Which excitation classes a density-matrix bound needs: thiirene (C₂H₂S), (6e, 6o)

The model geometry is planar C2v, with these bond lengths in Å: C1–C2 1.28; each C–S 1.84; C1–H1, C2–H2 1.08. Angle: H1–C1–C2 152°. H is the Coulomb Hamiltonian of 6 electrons in the 6 natural orbitals of a ¹A₁ CASSCF/cc-pVDZ solution, with 12 inner orbitals (7 a₁, 2 b₁, 3 b₂) kept full. This finite model is defined by its integrals in double precision, and its lower bounds say nothing about the continuum.

Orbitals (C2v labels; main atomic weights):
1 (a₁): σ(C–H); H 1s 42%, C 2p 35%
2 (b₂): σ(C–H); H 1s 40%, C 2p 34%
3 (b₁): π(C1–C2); C 2p 97%
4 (a₂): π*(C1–C2); C 2p 100%
5 (a₁): σ*(C–H); H 1s 55%, C 2s 24%
6 (b₂): σ*(C–H); H 1s 56%, C 2s 20%

The determinant Φ with occupations |222000⟩ lies at −474.3220 hartree. E is H's lowest singlet eigenvalue, in millihartree (mEh) from there, and −E will be called the correlation energy. If operators are sorted by whether each index is filled or empty in Φ, which classes tighten the lower bound?

Energy bounds are rounded outwards (lower ones down, upper ones up). The gaps and percentages that follow come from the printed numbers.

⟨H⟩ is linear in the one- and two-electron density matrices (the moments), so its minimum under conditions that every state obeys is a lower bound, here certified in interval arithmetic. The minimizing moments are called the optimum. With annihilators a, occupations n = a†a and their total N, ⟨B†B⟩ ≥ 0 for any linear combination B of monomials aa (D), a†a† (Q) or a†a (G). For aaa (T1) or a†aa (T2), the three-electron terms cancel in ⟨B†B + BB†⟩ ≥ 0. The moments are spin-invariant, and obey the sum rules ⟨X(N − 6)⟩ = ⟨XS_z⟩ = 0 for X = 1 or a†a.

Full CI (52 ¹A₁ functions) gives a state Ψ with the leading weights |222000⟩ 0.940, |220200⟩ 0.040, |112011⟩ 0.0073, |211110⟩ 0.0026, |121101⟩ 0.0023, |022020⟩ 0.0021 and occupations 1.982, 1.981, 1.914, 0.087, 0.018, 0.017. Ψ proves E ≤ −65.7054 and is numerically exact, so a lower bound's gap to that is its own slack. DQG gives E ≥ −70.43 in 0.03 s, a gap of 4.7246 mEh, or 7.2% of the correlation energy.

Write o for an annihilator on the filled orbitals 1, 2 and 3, and v for one on the empty 4, 5 and 6. The column Φ has ⟨B†B⟩, or ⟨B†B + BB†⟩, in Φ for a monomial B on distinct spin orbitals. Moments are uncertified. Barring one class of monomials from the B of DQG gives:
class | monomials | Φ | E ≥ without it | factor on the gap
oo (D) | C(6,2) = 15 | 1 | −72.81 | ×1.50
ov (D) | 6×6 = 36 | 0 | −70.91 | ×1.10
vv (D) | C(6,2) = 15 | 0 | −72.82 | ×1.51
o†o† (Q) | C(6,2) = 15 | 0 | −72.68 | ×1.48
o†v† (Q) | 6×6 = 36 | 0 | −70.77 | ×1.07
v†v† (Q) | C(6,2) = 15 | 1 | −72.65 | ×1.47
o†o (G) | 6×6 = 36 | 0 | −93.0 | ×5.78
o†v (G) | 6×6 = 36 | 0 | −132.7 | ×14.2
v†o (G) | 6×6 = 36 | 1 | −129.8 | ×13.6
v†v (G) | 6×6 = 36 | 0 | −95.2 | ×6.24

Without vv, the optimum violates D, for example on orbitals 3 [π(C1–C2)], 4 [π*(C1–C2)] and 6 [σ*(C–H)]. Take B₁ = a₃↓a₃↑, B₂ = a₄↓a₄↑ and B₃ = a₆↓a₆↑.
rounded mean of | Ψ | optimum
B₁†B₁ = n₃↑n₃↓ | 0.955 | 0.954
B₂†B₂ = n₄↑n₄↓ | 0.041 | 0.045
B₃†B₃ = n₆↑n₆↓ | 0.004 | 0.005
B₁†B₂ = a†₃↑a†₃↓a₄↓a₄↑ | −0.196 | −0.205
B₁†B₃ = a†₃↑a†₃↓a₆↓a₆↑ | −0.005 | −0.028
B₂†B₃ = a†₄↑a†₄↓a₆↓a₆↑ | 0.002 | −0.012
For B = B₁ + 3B₂ + 3B₃, the last column gives ⟨B†B⟩ = 0.954 + 9×0.045 + 9×0.005 − 6×0.205 − 6×0.028 − 18×0.012 = −0.210, against 0.190 in Ψ.

Without o†o†, the optimum violates Q, for example on orbitals 1 [σ(C–H)], 3 [π(C1–C2)] and 4 [π*(C1–C2)]. Take B₁ = a†₄↑a†₄↓, B₂ = a†₃↑a†₃↓ and B₃ = a†₁↑a†₁↓.
rounded mean of | Ψ | optimum
B₁†B₁ = (1−n₄↑)(1−n₄↓) = 1 − n₄↑ − n₄↓ + n₄↑n₄↓ | 0.954 | 0.952
B₂†B₂ = (1−n₃↑)(1−n₃↓) = 1 − n₃↑ − n₃↓ + n₃↑n₃↓ | 0.040 | 0.041
B₃†B₃ = (1−n₁↑)(1−n₁↓) = 1 − n₁↑ − n₁↓ + n₁↑n₁↓ | 0.004 | 0.005
B₁†B₂ = a₄↓a₄↑a†₃↑a†₃↓ = a†₃↑a†₃↓a₄↓a₄↑ | −0.196 | −0.202
B₁†B₃ = a₄↓a₄↑a†₁↑a†₁↓ = a†₁↑a†₁↓a₄↓a₄↑ | −0.012 | −0.037
B₂†B₃ = a₃↓a₃↑a†₁↑a†₁↓ = a†₁↑a†₁↓a₃↓a₃↑ | 0.003 | −0.006
For B = B₁ + 3B₂ + 3B₃, the last column gives ⟨B†B⟩ = 0.952 + 9×0.041 + 9×0.005 − 6×0.202 − 6×0.037 − 18×0.006 = −0.176, against 0.156 in Ψ.

Without o†v, the optimum violates G, for example on orbitals 1, 2 [σ(C–H)] and 5, 6 [σ*(C–H)]. Take B₁ = a†₅↓a₁↓, B₂ = a†₁↑a₅↑ and B₃ = a†₂↑a₆↑.
rounded mean of | Ψ | optimum
B₁†B₁ = n₁↓(1−n₅↓) = n₁↓ − n₁↓n₅↓ | 0.986 | 0.968
B₂†B₂ = (1−n₁↑)n₅↑ = n₅↑ − n₁↑n₅↑ | 0.004 | 0.032
B₃†B₃ = (1−n₂↑)n₆↑ = n₆↑ − n₂↑n₆↑ | 0.004 | 0.031
B₁†B₂ = a†₁↓a₅↓a†₁↑a₅↑ = a†₁↑a†₁↓a₅↓a₅↑ | −0.047 | −0.174
B₁†B₃ = a†₁↓a₅↓a†₂↑a₆↑ = a†₁↓a†₂↑a₆↑a₅↓ | 0.046 | 0.174
B₂†B₃ = a†₅↑a₁↑a†₂↑a₆↑ = −a†₂↑a†₅↑a₆↑a₁↑ | −0.004 | 0.000
For B = B₁ + 2B₂ − 2B₃, the last column gives ⟨B†B⟩ = 0.968 + 4×0.032 + 4×0.031 − 4×0.174 − 4×0.174 − 8×0.000 = −0.172, against 0.678 in Ψ.

Now add one three-index class to DQG. An eigenvalue is the least value of a condition's mean square over B with coefficients of norm 1, here at the DQG optimum (– if above −10⁻⁵).
class | monomials | Φ | eigenvalue | E ≥ | gap closed
ooo (T1) | C(6,3) = 20 | 1 | – | −70.43 | 0%
oov (T1) | C(6,2)×6 = 90 | 0 | −0.0025 | −67.451 | 63%
ovv (T1) | 6×C(6,2) = 90 | 0 | −0.0024 | −68.90 | 32%
vvv (T1) | C(6,3) = 20 | 1 | – | −70.43 | 0%
o†oo (T2) | 6×C(6,2) = 90 | 0 | −0.0014 | −70.19 | 5.1%
o†ov (T2) | 6×6×6 = 216 | 0 | −0.0032 | −67.624 | 59%
o†vv (T2) | 6×C(6,2) = 90 | 1 | – | −70.43 | 0%
v†oo (T2) | 6×C(6,2) = 90 | 1 | – | −70.43 | 0%
v†ov (T2) | 6×6×6 = 216 | 0 | −0.0036 | −68.68 | 37%
v†vv (T2) | 6×C(6,2) = 90 | 0 | −0.00086 | −70.32 | 2.3%

Within oov, the DQG optimum violates T1, for example on orbitals 2 [σ(C–H)], 3 [π(C1–C2)] and 4 [π*(C1–C2)]. Take B₁ = a₄↑a₂↓a₂↑ and B₂ = a₄↑a₃↓a₃↑ (braces are anticommutators).
rounded mean of | Ψ | DQG
{B₁†, B₁} = n₂↑n₂↓n₄↑ + (1−n₂↑)(1−n₂↓)(1−n₄↑) = 1 − n₂↑ − n₂↓ − n₄↑ + n₂↑n₂↓ + n₂↑n₄↑ + n₂↓n₄↑ | 0.0447 | 0.0448
{B₂†, B₂} = n₃↑n₃↓n₄↑ + (1−n₃↑)(1−n₃↓)(1−n₄↑) | 0.0006 | −0.0004
{B₁†, B₂} = [n₄↑ + (1−n₄↑)]a†₂↑a†₂↓a₃↓a₃↑ = a†₂↑a†₂↓a₃↓a₃↑ | 0.0045 | 0.0071
The last column's −0.0004 for B₂ is already impossible, and the cross term makes it worse. For B = B₁ − 4B₂, ⟨B†B + BB†⟩ = 0.0448 − 16×0.0004 − 8×0.0071 = −0.0184, against 0.0183 in Ψ. Alone, this 2×2 block gives E ≥ −70.21, closing 4.7% of the gap.

Two classes in the same B also bring their cross terms. The best six of the 21 pairs within T1 or T2:
pair | their separate shares | E ≥ | gap closed
oov with ovv | 63% and 32% | −66.546 | 82%
ovv with ooo | 32% and 0% | −66.809 | 77%
o†ov with v†ov | 59% and 37% | −66.812 | 77%
oov with vvv | 63% and 0% | −66.878 | 75%
o†vv with v†ov | 0% and 37% | −66.912 | 74%
o†ov with v†vv | 59% and 2.3% | −66.962 | 73%

Across oov and ovv, the DQG optimum violates T1, for example on orbitals 1, 2 [σ(C–H)], 3 [π(C1–C2)], 4 [π*(C1–C2)] and 5, 6 [σ*(C–H)]. Take B₁ = a₆↓a₆↑a₂↑, B₂ = a₆↓a₅↑a₁↑ and B₃ = a₄↓a₃↑a₁↑, with {B₁†, B₃} = 0.
rounded mean of | Ψ | DQG
{B₁†, B₁} = n₂↑n₆↑n₆↓ + (1−n₂↑)(1−n₆↑)(1−n₆↓) = 1 − n₂↑ − n₆↑ − n₆↓ + n₂↑n₆↑ + n₂↑n₆↓ + n₆↑n₆↓ | 0.00521 | 0.00298
{B₂†, B₂} = n₁↑n₅↑n₆↓ + (1−n₁↑)(1−n₅↑)(1−n₆↓) | 0.00421 | 0.00283
{B₃†, B₃} = n₁↑n₃↑n₄↓ + (1−n₁↑)(1−n₃↑)(1−n₄↓) | 0.00116 | 0.00026
{B₁†, B₂} = [n₆↓ + (1−n₆↓)]a†₂↑a†₆↑a₅↑a₁↑ = a†₂↑a†₆↑a₅↑a₁↑ | 0.00410 | 0.00297
{B₂†, B₃} = [n₁↑ + (1−n₁↑)]a†₅↑a†₆↓a₄↓a₃↑ = a†₅↑a†₆↓a₄↓a₃↑ | −0.00002 | −0.00056
For B = B₁ − B₂ − B₃, the last column gives ⟨B†B + BB†⟩ = 0.00298 + 0.00283 + 0.00026 − 2×0.00297 − 2×0.00056 = −0.00099, against 0.00234 in Ψ. Alone, this 3×3 block gains next to nothing.

Across ovv and ooo, the DQG optimum violates T1, for example on orbitals 2 [σ(C–H)], 3 [π(C1–C2)] and 4 [π*(C1–C2)]. Take B₁ = a₃↑a₂↓a₂↑ and B₂ = a₄↓a₄↑a₃↑.
rounded mean of | Ψ | DQG
{B₁†, B₁} = n₂↑n₂↓n₃↑ + (1−n₂↑)(1−n₂↓)(1−n₃↑) = 1 − n₂↑ − n₂↓ − n₃↑ + n₂↑n₂↓ + n₂↑n₃↑ + n₂↓n₃↑ | 0.9448 | 0.9469
{B₂†, B₂} = n₃↑n₄↑n₄↓ + (1−n₃↑)(1−n₄↑)(1−n₄↓) | 0.0006 | 0.0005
{B₁†, B₂} = [n₃↑ + (1−n₃↑)]a†₂↑a†₂↓a₄↓a₄↑ = a†₂↑a†₂↓a₄↓a₄↑ | −0.0201 | −0.0409
In the last column the cross term's size exceeds the Cauchy–Schwarz limit √(0.9469×0.0005) = 0.0218. For B = B₁ + 16B₂, ⟨B†B + BB†⟩ = 0.9469 + 256×0.0005 − 32×0.0409 = −0.2339, against 0.4552 in Ψ. Alone, this 2×2 block gives E ≥ −70.26, closing 3.6% of the gap.

From the best pair, classes are added according to the eigenvalue that they expose at the last optimum.
added | eigenvalue | spin-adapted operators | E ≥ | gap over −E | DQG gap closed | seconds
oov, ovv | −0.0026 | 72 | −66.546 | 1.3% | 82% | 0.05
o†vv, v†ov | −0.0034 | 189 | −66.111 | 0.62% | 91% | 0.08
o†oo | −0.00031 | 225 | −66.001 | 0.45% | 94% | 0.09
o†ov | −0.00035 | 306 | −65.8542 | 0.23% | 97% | 0.1
v†vv | −0.00006 | 342 | −65.7915 | 0.13% | 98% | 0.2
v†oo | −0.00004 | 378 | −65.7435 | 0.058% | 99.2% | 0.2
ooo, vvv | not calculated | 396 | −65.7434 | 0.058% | 99.2% | 0.2

With 18% of the operators, oov and ovv bring 83% of what all of T1 and T2 bring.